Which solvable potential comes closest to a sum of two powers?

In the continuum in three dimensions, H = −∇² + V(r) (ħ = 1, mass ½), with V(r) = r + 4√r. With n radial nodes, bound the levels (n = 0, ℓ = 0), (n = 0, ℓ = 1), (n = 1, ℓ = 1) and (n = 2, ℓ = 0) by pointwise comparison with solvable potentials. Errors, in brackets, are relative to the kinetic energy.

Bounds are rounded outwards (lower ones down, upper ones up). Errors and the gap come from the printed numbers.

Let U be V plus the centrifugal term. If U − W ≥ c everywhere, min–max puts each level above c plus W's level, and U − W ≤ c puts it below. Each c is proved in interval arithmetic, for rounded parameters. Only some of the forms tried are listed. On each side the last is the best, leaving aside any that barely improves on a simpler one. Errors are measured from the middle of the node count's interval.

For n = 0, ℓ = 0, U = r + 4√r, and a validated node count gives 6.748 < E < 6.749, with a kinetic energy near 1.57.
- The Coulomb form, W = s(s − 1)/r² − b/r, has the level −b²/(2n + 2s)². With s = 1 and b = 2.32: W = −2.32/r and U − W ≥ 7.267, tightest at r ≈ 0.86. Adding −(2.32/2)² ≈ −1.346 gives E ≥ 5.92 (53%).
- The Pöschl–Teller form, W = α²s(s − 1)/sinh²(αr) − α²b(b + 1) sech²(αr), has the level −α²(b − s − 2n)² if b > s + 2n. With α = 0.66, s = 0.92 and b = 3.25: W = −0.03206016/sinh²(0.66r) − 6.016725 sech²(0.66r) and U − W ≥ 8.988, tightest at r ≈ 0.41 and 1.5. Adding −(0.66·2.33)² ≈ −2.365 gives E ≥ 6.62 (8.2%).
- From below, the search found no gain from moving s away from 1 in the Coulomb form.
- The oscillator form, W = s(s − 1)/r² + b²r², has the level b(4n + 2s + 1). With s = 1 and b = 1.11: W = 1.2321r² and U − W ≤ 3.811, tightest at r ≈ 1.2. Adding 1.11·3 ≈ 3.330 gives E ≤ 7.15 (26%).
- The trigonometric Rosen–Morse form, W = s(s − 1)α²/sin²(αr) − bα cot(αr), has the level −b²/(2n + 2s)² + α²(n + s)² inside a wall at π/α. With α = 0.99, s = 1.35 and b = 2.66: W = 0.46309725/sin²(0.99r) − 2.6334 cot(0.99r) and U − W ≤ 6.163, tightest at r ≈ 0.47 and 1.6. Adding 1.3365² − (2.66/2.7)² ≈ 0.816 gives E ≤ 6.98 (15%).
- From above, the search found no gain from moving s away from 1 in the oscillator form.
The gap is 23%. This is how far the two best curves lie from U:
r | 0.28 | 0.58 | 1 | 1.6 | 2.3
probability inside r | 2% | 15% | 47% | 84% | 98%
Pöschl–Teller, below | 0.153 | 0.061 | 0.080 | 0.009 | 0.437
trigonometric Rosen–Morse, above | 0.695 | 0.036 | 0.097 | 0.001 | 0.843

For n = 0, ℓ = 1, U = r + 4√r + 2/r², and a validated node count gives 8.7744 < E < 8.7745, with a kinetic energy near 2.08.
- Coulomb, with s = 2 and b = 5.53: W = 2/r² − 5.53/r and U − W ≥ 10.08, tightest at r ≈ 1.4. Adding −(5.53/4)² ≈ −1.911 gives E ≥ 8.16 (30%).
- Pöschl–Teller, with α = 0.4, s = 1.85 and b = 6.53: W = 0.2516/sinh²(0.4r) − 7.867344 sech²(0.4r) and U − W ≥ 12.2337, tightest at r ≈ 0.89 and 2.1. Adding −(0.4·4.68)² ≈ −3.5044 gives E ≥ 8.729 (2.2%).
- Oscillator, with s = 2 and b = 0.867: W = 2/r² + 0.751689r² and U − W ≤ 4.744, tightest at r ≈ 1.7. Adding 0.867·5 ≈ 4.335 gives E ≤ 9.08 (15%).
- Trigonometric Rosen–Morse, with α = 0.62, s = 2.55 and b = 6.04: W = 1.519341/sin²(0.62r) − 3.7448 cot(0.62r) and U − W ≤ 7.7471, tightest at r ≈ 0.95 and 2.1. Adding 1.581² − (6.04/5.1)² ≈ 1.0970 gives E ≤ 8.845 (3.4%).

For n = 1, ℓ = 1, U = r + 4√r + 2/r², and a validated node count gives 11.4202 < E < 11.4203, with a kinetic energy near 2.78.
- Coulomb, with s = 2 and b = 9.2: W = 2/r² − 9.2/r and U − W ≥ 12.253, tightest at r ≈ 1.9. Adding −(9.2/6)² ≈ −2.351 gives E ≥ 9.90 (55%).
- Pöschl–Teller, with α = 0.31, s = 1.82 and b = 9.78: W = 0.14341964/sinh²(0.31r) − 10.13166924 sech²(0.31r) and U − W ≥ 14.747, tightest at r ≈ 0.85 and 3.1. Adding −(0.31·5.96)² ≈ −3.4136 gives E ≥ 11.333 (3.1%).
- Oscillator, with s = 2 and b = 0.651: W = 2/r² + 0.423801r² and U − W ≤ 6.186, tightest at r ≈ 2.6. Adding 0.651·9 ≈ 5.859 gives E ≤ 12.05 (23%).
- Trigonometric Rosen–Morse, with α = 0.49, s = 2.76 and b = 8.31: W = 1.16630976/sin²(0.49r) − 4.0719 cot(0.49r) and U − W ≤ 9.396, tightest at r ≈ 0.89 and 3.2. Adding 1.8424² − (8.31/7.52)² ≈ 2.173 gives E ≤ 11.57 (5.4%).

For n = 2, ℓ = 0, U = r + 4√r, and a validated node count gives 12.434 < E < 12.435, with a kinetic energy near 3.06.
- Pöschl–Teller, with α = 0.33, s = 0.89 and b = 9.74: W = −0.01066131/sinh²(0.33r) − 11.39176764 sech²(0.33r) and U − W ≥ 14.73, tightest at r ≈ 0.39 and 3.4. Adding −(0.33·4.85)² ≈ −2.562 gives E ≥ 12.16 (9.0%).
- Oscillator, with s = 1 and b = 0.597: W = 0.356409r² and U − W ≤ 6.721, tightest at r ≈ 3.0. Adding 0.597·11 ≈ 6.567 gives E ≤ 13.29 (28%).
- Trigonometric Rosen–Morse, with α = 0.51, s = 1.87 and b = 6.67: W = 0.42315669/sin²(0.51r) − 3.4017 cot(0.51r) and U − W ≤ 9.814, tightest at r ≈ 0.57 and 3.7. Adding 1.9737² − (6.67/7.74)² ≈ 3.153 gives E ≤ 12.97 (18%).

By these comparisons, the step from (n = 1, ℓ = 1) up to (n = 2, ℓ = 0) is between 0.5 and 1.7, which proves their order.